Weighted clusters for a Kitaev–Γ-type model on the hyperhoneycomb lattice, K = (1, 1), Γ = 0.5

Spins 1/2 with Pauli matrices σ = (X, Y, Z) sit on the infinite hyperhoneycomb lattice (the three-coordinated net (10,3)-b). Its 3D cell has four sites (A1 to A4), and A4(1,0,−1) is A4 shifted by (1,0,−1) cells. Each cell's six bonds form two symmetry classes:
class 1, K₁ = 1: x-bonds A1–A4, A2–A3 (making dimers)
class 2, K₂ = 1: y-bonds A1–A2, A3–A4(1,0,−1); z-bonds A1–A2(0,1,0), A3–A4(0,0,−1) (making chains)
H = Σ K σᵞᵢσᵞⱼ + Γ Σ (σᵅᵢσᵝⱼ + σᵝᵢσᵅⱼ) counts each bond once, with Γ = 0.5. Here γ is the bond's own axis, and α and β are the other two. Bound the ground-state energy per site, e.

Bounds are rounded outwards (lower ones down, upper ones up). Gaps and percentages come from the printed numbers.

Let k₁, k₂ be the means of ⟨σᵞσᵞ⟩ over each class and g₁, g₂ those of ⟨σᵅσᵝ + σᵝσᵅ⟩ over each class. Then e = 0.5 k₁ + k₂ + 0.25 g₁ + 0.5 g₂. A symmetry that permutes the bonds' axes permutes X, Y and Z with them, by a rotation that includes time reversal if the permutation is odd. One bond is diagonal in Bell states, with levels −1, −1, 0, 2. Term by term, e ≥ −(3/2) × 1 = −1.5000.

Any state bounds e from above. These repeat a unit along the given cell vectors, perhaps with commuting or disjoint gates on top, so that interval arithmetic can evaluate them on the infinite lattice.
optimized unit | repeated by | e ≤
four unentangled spins | (1,0,0) (0,1,0) (0,0,1) | −1 + 10⁻⁶
four spins with 6 commuting gates exp(−iθSᶻSᶻ), one a bond, in local axes | (1,0,0) (0,1,0) (0,0,1) | −1.0305
one 16-site cluster | (2,1,−1) (1,−1,0) (0,1,1) | −1.0241
one 16-site cluster joined by four 4-site gates | (2,0,−1) (1,1,0) (1,−1,1) | −1.0331

For Anderson's cluster bound, spread one cell's total couplings, 2 for k₁, 4 for k₂, 1 for g₁ and 2 for g₂, over the matching terms in a cluster, to make an operator W. Averaged over its symmetry copies, ⟨W⟩ = 4e in the ground state, so e ≥ λ/4 for its lowest eigenvalue λ. The weights can be tuned, and other terms added with weights that cancel over equivalent places, since neither changes that average. These are four of 26 clusters tried with tuned weights, each the best trade-off of bound and simplicity in its size range, except II, picked as a weaker contrast:
I, a class-2 bond with its four neighbours: A1, A2, A3, A4, A1(0,−1,0), A2(0,1,0)
II, a class-1 bond with its four neighbours: A1, A4, A2, A2(0,1,0), A3(0,0,1), A3(−1,0,1)
III, A1 with its three neighbours and four further sites: A1, A4, A2, A2(0,1,0), A3, A3(0,1,0), A1(0,1,0), A1(0,−1,0)
IV, A1 with its three neighbours and six further sites: A1, A4, A2, A2(0,1,0), A3, A3(0,1,0), A3(0,0,1), A3(−1,0,1), A1(0,1,0), A1(0,−1,0)

The table has certified lower bounds on e, with the number of free weights in brackets. The gap is from a row's best bound to the best trial state's energy, relative to that energy's magnitude, 1.0331.
cluster | sites | bonds by class | equal weights | tuned weights | added pair terms | added four-site terms | gap | seconds
I | 6 | 2+3 | −1.1304 | −1.0833 (2) | −1.0688 (27) | not run | 3.5% | 0.4
II | 6 | 1+4 | −1.0902 | none free | −1.0895 (3) | none free | 5.5% | 0.1
III | 8 | 3+4 | −1.1318 | −1.0722 (4) | −1.0621 (66) | not run | 2.8% | 4
IV | 10 | 3+6 | −1.0919 | −1.0636 (6) | not run | not run | 3.0% | 5
On III, tuned weights close 60% of the gap from −1.1318 and added pair terms 10%.

Number the sites of IV from 1 to 10. Each row's terms share its weight evenly.
for | terms | equal weight | mean in a ground state of that W | tuned weight
k₁ | 1–2 | 2/3 | −0.279 | 1.02
k₁ | 3–5, 4–6 | 4/3 | −0.633 | 0.98
k₂ | 1–3, 1–4 | 4/3 | −0.334 | 2.04
k₂ | 2–7, 2–8 | 4/3 | −0.622 | 0.98
k₂ | 3–10, 4–9 | 4/3 | −0.575 | 0.98
g₁ | 1–2 | 1/3 | −0.638 | 0.43
g₁ | 3–5, 4–6 | 2/3 | −0.325 | 0.57
g₂ | 1–3, 1–4 | 2/3 | −0.585 | 0.86
g₂ | 2–7, 2–8 | 2/3 | −0.337 | 0.57
g₂ | 3–10, 4–9 | 2/3 | −0.379 | 0.57
Equal weights let k₂ be −0.622 on 2–7 but −0.334 on the equivalent 1–3. Tuning gives these two terms the weights 0.49 and 1.0, and both means become −0.470 in a mixture of the tuned W's lowest states. With these rounded weights, interval Cholesky factorization proves W ≥ −4.2541, so e ≥ −1.0636.

The best lower bound is the table's entry for III with added pair terms, whose certificate isn't printed. So −1.0621 ≤ e ≤ −1.0331, which is 0.0331 to 0.0621 below the unentangled state's −1. Diagonalizing 16 sites with periods (2,0,0) (1,0,−1) (0,2,0) gives an uncertified −1.0385.
uncertified mean | optimum of cluster III | best trial state | difference × coefficient in e
k₁ | −0.5023 | −0.4120 | 0.0452
k₂ | −0.4525 | −0.4096 | 0.0429
g₁ | −0.4302 | −0.5564 | −0.0316
g₂ | −0.5018 | −0.5569 | −0.0276
The last column adds up to 0.0289, which differs from cluster III's gap of 0.0290 owing to rounding.

Retuning cluster III, without added terms, at other values of Γ gives these bounds, beside its uncertified means:
Γ | e ≥ | k₁ | k₂ | g₁ | g₂
−0.1 | −0.8733 | −0.63 | −0.53 | 0.09 | 0.23
0.1 | −0.8733 | −0.63 | −0.53 | −0.09 | −0.23
0.3 | −0.9516 | −0.60 | −0.50 | −0.23 | −0.39
0.7 | −1.2248 | −0.45 | −0.42 | −0.53 | −0.57
0.9 | −1.4027 | −0.38 | −0.36 | −0.62 | −0.64
1.3 | −1.8214 | −0.21 | −0.24 | −0.78 | −0.75
Used as a trial state at another Γ, the original ground state has energy e + (0.5 g₁ + g₂)(Γ − 0.5), which can't be below that row's bound. Since e ≤ −1.0331, Γ = 0.9 gives 0.5 g₁ + g₂ ≥ (−1.4027 + 1.0331)/0.4 ≥ −0.924 and Γ = 0.3 gives 0.5 g₁ + g₂ ≤ (−0.9516 + 1.0331)/(−0.2) ≤ −0.407.